Handy–Bessis bounds for a superconducting island with Josephson energy cos φ − 10 cos 2φ

A superconducting island has H = 4n² + V in units of its charging energy e²/2C, with V = cos φ − 10 cos 2φ. The phase φ has period 2π, and n = −i d/dφ counts Cooper pairs, with no cut-off. V has a local minimum of −11.0 at φ = π; a local minimum of −9.00 at φ = 0; local maxima of 10.0 at φ ≈ ±1.55. Bound the lowest level, E₀.

Bounds, including derived ones, are rounded outwards (lower ones down, upper ones up). Widths come from the printed numbers.

The lowest state has no node, so cₜ = ∫ψ cos tφ dφ are the moments of a positive measure. For a test function h, (H − E)h = R with
  R = −4h″ + (cos φ − 10 cos 2φ − E)h.
At E = E₀, ∫Rψ dφ = 0. Taking h = cos tφ gives
  −5cₜ₊₂ + 0.5cₜ₊₁ + [4t² − E]cₜ + 0.5cₜ₋₁ − 5cₜ₋₂ = 0
With c₀ = 1, in terms of E and c₁,
  c₂ = −0.1E + 0.1c₁
  c₃ = 0.1 − 0.01E − 0.19c₁ − 0.2Ec₁
  c₄ = −0.99 − 0.321E + 0.02E² + 0.401c₁ − 0.04Ec₁
  c₅ = (6210 − 1341E + 40E² − 23179c₁ − 14060Ec₁ + 400E²c₁)/10000
  c₆ = (−1259990 − 382521E + 32060E² − 400E³ + 478201c₁ − 75280Ec₁ + 1200E²c₁)/100000

Their Toeplitz matrix must be positive. Where that fails, some h has R > 0, which the integral above forbids at E₀. At E = −3.7,
  h = 20.3 − 7 cos φ + 10 cos 2φ − cos 3φ + cos 4φ
  h″ = 7 cos φ − 40 cos 2φ + 9 cos 3φ − 16 cos 4φ
  R = 21.61 + 11.4 cos φ − 15 cos 2φ + 0.8 cos 3φ + 17.2 cos 4φ + 5.5 cos 5φ − 5 cos 6φ
R is positive, with minimum 0.57 at φ ≈ ±2.31. As h > 0 too, the local energy E + R/h exceeds E, and E₀ > −3.7 (Barta).
At E = −3.23,
  h = 685 − 568 cos φ + 380 cos 2φ − 78 cos 3φ + 29 cos 4φ − 4 cos 5φ + cos 6φ
  h″ = 568 cos φ − 1520 cos 2φ + 702 cos 3φ − 464 cos 4φ + 100 cos 5φ − 36 cos 6φ
  R = 28.55 − 1.64 cos φ − 10.6 cos 2φ + 4.56 cos 3φ + 3.67 cos 4φ − 7.92 cos 5φ + 0.23 cos 6φ + 20.5 cos 7φ − 5 cos 8φ
R is positive, with minimum 1.4 at φ = π. Also h > 0, so E₀ > −3.23.
At E = −2.5,
  h = −22 + 27 cos φ − 14 cos 2φ + 4 cos 3φ − cos 4φ
  h″ = −27 cos φ + 56 cos 2φ − 36 cos 3φ + 16 cos 4φ
  R = 28.5 − 8.5 cos φ − 18.5 cos 2φ + 11.5 cos 3φ + 5.5 cos 4φ − 20.5 cos 5φ + 5 cos 6φ
R is positive, with minimum 1.1 at φ ≈ ±2.61. Here h < 0, so the local energy E + R/h is below E, and E₀ < −2.5.
At E = −3.18,
  h = −661.8 + 570 cos φ − 370 cos 2φ + 78 cos 3φ − 28 cos 4φ + 4 cos 5φ − cos 6φ
  h″ = −570 cos φ + 1480 cos 2φ − 702 cos 3φ + 448 cos 4φ − 100 cos 5φ + 36 cos 6φ
  R = 30.476 + 5.8 cos φ − 14.6 cos 2φ − 12.96 cos 3φ + 14.96 cos 4φ + 8.22 cos 5φ − 5.18 cos 6φ − 20.5 cos 7φ + 5 cos 8φ
R is positive, with minimum 0.46 at φ ≈ ±2.69. Here h < 0, so the local energy E + R/h is below E, and E₀ < −3.18.
The table has the best bounds found as more moments are used, each with an exactly checked h. Diagonalization guides the search for E. The interval's width is relative to the first excitation energy, E₁ − E₀ ≈ 2.01.

moments up to | largest parity block | E₀ | width | seconds
harmonic 2 | 2 | [−11.1, 10.1] | 11 | 0.02
harmonic 4 | 3 | [−5.6, 0.1] | 2.8 | 0.02
harmonic 6 | 4 | [−3.57, −2.6] | 0.48 | 0.02
harmonic 8 | 5 | [−3.224, −3.185] | 0.019 | 0.03
harmonic 10 | 6 | [−3.20524, −3.20429] | 4.7×10⁻⁴ | 0.03
harmonic 12 | 7 | [−3.204770, −3.204755] | 7.5×10⁻⁶ | 0.04
harmonic 14 | 8 | [−3.20476244, −3.20476228] | 8.0×10⁻⁸ | 0.04

E₀ is concave in the coefficient of cos 2φ in V, with slope ⟨cos 2φ⟩. The same method gives E₀ ≥ −3.3631898 at −10.3 and E₀ ≥ −3.0488386 at −9.7. The chords to E₀ ≤ −3.20476228 at −10 put ⟨cos 2φ⟩ in [0.5197, 0.5281], and diagonalization gives 0.5240.

Perturbation theory about the free island multiplies its lowest state by 1 + h₁ + h₂ + …, with
  h₁ = −0.25 cos φ + 0.625 cos 2φ
  h₂ = (−1800 cos φ + 36 cos 2φ − 200 cos 3φ + 225 cos 4φ)/4608
Its partial sums, of the terms as rounded, compare with the best bounds on E₀ as follows.

order | energy term | sum | (sum − nearer bound)/(E₁ − E₀)
0 and 1 | 0 | 0 | 1.6
2 | −3.25 | −3.2500 | −0.023
3 | −15/64 ≈ −0.2344 | −3.4844 | −0.14
4 | 23627/73728 ≈ 0.3205 | −3.1639 | 0.020
5 | ≈ −0.0846 | −3.2485 | −0.022
6 | ≈ −0.1574 | −3.4059 | −0.10

Let E* be the lowest level for V = 0.5 cos φ − 10 cos 2φ. With test functions h,
  R = −4h″ + (0.5 cos φ − 10 cos 2φ − E)h
  −5cₜ₊₂ + 0.25cₜ₊₁ + [4t² − E]cₜ + 0.25cₜ₋₁ − 5cₜ₋₂ = 0
  c₂ = −0.1E + 0.05c₁
  c₃ = (20 − 2E − 79c₁ − 80Ec₁)/400
  c₄ = (−7980 − 2562E + 160E² + 1601c₁ − 160Ec₁)/8000
At E = −2.9,
  h = 676 − 352 cos φ + 370 cos 2φ − 48 cos 3φ + 28 cos 4φ − 2.4 cos 5φ + cos 6φ
  h″ = 352 cos φ − 1480 cos 2φ + 432 cos 3φ − 448 cos 4φ + 60 cos 5φ − 36 cos 6φ
  R = 22.4 + 1.7 cos φ − 7 cos 2φ + 4.3 cos 3φ + 5.6 cos 4φ + 0.29 cos 5φ + 6.3 cos 6φ + 12.25 cos 7φ − 5 cos 8φ
R is positive, with minimum 2.8 at φ ≈ ±0.544. Also h > 0, so E* > −2.9.
At E = −2.855,
  h = −723 + 388 cos φ − 397 cos 2φ + 53 cos 3φ − 30 cos 4φ + 2.6 cos 5φ − cos 6φ
  h″ = −388 cos φ + 1588 cos 2φ − 477 cos 3φ + 480 cos 4φ − 65 cos 5φ + 36 cos 6φ
  R = 17.835 − 6.01 cos φ + 4.815 cos 2φ − 0.435 cos 3φ − 1.75 cos 4φ − 5.327 cos 5φ + 3.795 cos 6φ − 13.25 cos 7φ + 5 cos 8φ
R is positive, with minimum 2.1 at φ ≈ ±2.68. Here h < 0, so the local energy E + R/h is below E, and E* < −2.855.
Moments up to harmonic 14 put E* in [−2.87712397, −2.87712384], and E* − E₀ in [0.32763831, 0.32763860].